The size of the ground state of a sum of two powers, from energies alone

In the continuum in three dimensions, H = −∇² + V(r) (ħ = 1, mass ½), with V(r) = r² − 1/r^(3/2). Without its wavefunction, bound the ground state's kinetic energy ⟨T⟩, ⟨r²⟩, ⟨1/r⟩, the probability P of r < 0.6, and the polarizability α, defined by the second-order shift −½αF² under a potential Fz. Each gap is relative to the middle of its interval.

Bounds are rounded outwards (lower ones down, upper ones up), and the least transition energy Δ is rounded down. Gaps and other percentages come from the printed numbers.

Validated node counts give 1.063663 < E < 1.063664 for the ground state, and put the lowest p level above 4.266339. So every dipole transition costs at least Δ = 3.20267. The Thomas–Reiche–Kuhn sum Σ(Eₙ − E)|⟨n|z|0⟩|² = 1 then gives ⟨r²⟩ ≤ 3/Δ ≤ 0.93672 and ⟨T⟩ ≥ 3Δ/4 ≥ 2.4020 (Bertlmann–Martin).

For any f, the ground-state energy E(δ) of H + δf is concave in δ, with slope ⟨f⟩ at 0. So ⟨f⟩ lies between (E(δ) − E)/δ and (E − E(−δ))/δ, which need only lower bounds on E(±δ) and the upper bound on E. A numerical wavefunction was used to choose the size of δ, but any δ gives valid bounds.

For f = T, which changes the mass:
δ | E(δ) above | lower | E(−δ) above | upper | gap
0.1 | 1.3446 | 2.80 | 0.7353 | 3.29 | 16%
0.02 | 1.123088 | 2.971 | 1.002375 | 3.065 | 3.1%
0.004 | 1.075693 | 3.007 | 1.051559 | 3.027 | 0.66%

For f = r²:
δ | E(δ) above | lower | E(−δ) above | upper | gap
0.5 | 1.4703 | 0.81 | 0.5615 | 1.01 | 22%
0.1 | 1.15064 | 0.869 | 0.97312 | 0.906 | 4.2%
0.02 | 1.081329 | 0.8832 | 1.045855 | 0.8905 | 0.82%

For f = 1/r:
δ | E(δ) above | lower | E(−δ) above | upper | gap
0.2 | 1.40019 | 1.682 | 0.71113 | 1.763 | 4.7%
0.04 | 1.132219 | 1.713 | 0.994467 | 1.730 | 0.99%
0.008 | 1.077425 | 1.7201 | 1.049875 | 1.7237 | 0.21%

For P, f is 1 inside r = 0.6 and 0 outside:
δ | E(δ) above | lower | E(−δ) above | upper | gap
1 | 1.3706 | 0.306 | 0.7102 | 0.354 | 15%
0.2 | 1.128684 | 0.3251 | 0.996779 | 0.3345 | 2.9%
0.04 | 1.076815 | 0.3287 | 1.050436 | 0.3307 | 0.61%

From ⟨T⟩ ≤ 3.027, Heisenberg's inequality gives ⟨r²⟩ ≥ 2.25/⟨T⟩ ≥ 0.74331, and its Coulomb version gives ⟨1/r⟩ ≤ √⟨T⟩ ≤ 1.7399. The first is exact for a Gaussian and the second for an exponential. At the uncertified true values, ⟨T⟩ ≈ 3.0167, ⟨r²⟩ ≈ 0.88681 and ⟨1/r⟩ ≈ 1.7219, these two inequalities miss by 16% and 0.87%, while the sum rule misses ⟨r²⟩ by 5.6% and ⟨T⟩ by 20%.

Altogether 0.8832 ≤ ⟨r²⟩ ≤ 0.8905. Since α = 2Σ|⟨n|z|0⟩|²/(Eₙ − E), Cauchy–Schwarz with the sum rule gives α ≥ ⟨r²⟩²/4.5 ≥ 0.173 (Kirkwood), and replacing each denominator by Δ gives α ≤ 2⟨r²⟩/(3Δ) ≤ 0.186.

The same steps for other parameters, each with its own small δ:
- V = r² − 0.2/r^(3/2) has Δ = 2.1512 and 1.613 ≤ ⟨T⟩ ≤ 1.626, so 1.383 ≤ ⟨r²⟩ ≤ 1.395, which miss the uncertified 1.3928 by 0.70% and 0.16%. Concavity gives ⟨r²⟩ ≥ 1.391, so 0.429 ≤ α ≤ 0.433.
- V = r² − 4/r^(3/2) has Δ = 77.623 and 58.21 ≤ ⟨T⟩ ≤ 231.3, so 0.009727 ≤ ⟨r²⟩ ≤ 0.03865, which miss the uncertified 0.019170 by 49% and 102%. Concavity gives ⟨r²⟩ ≥ 0.01857, so 0.0000766 ≤ α ≤ 0.000332.
- V = r² − 15/r^(3/2) has Δ = 14983 and 11237 ≤ ⟨T⟩ ≤ 45723, so 0.00004920 ≤ ⟨r²⟩ ≤ 0.0002003, which miss the uncertified 0.000097025 by 49% and 106%. Concavity gives ⟨r²⟩ ≥ 0.00009501, so 0.00000000200 ≤ α ≤ 0.00000000892.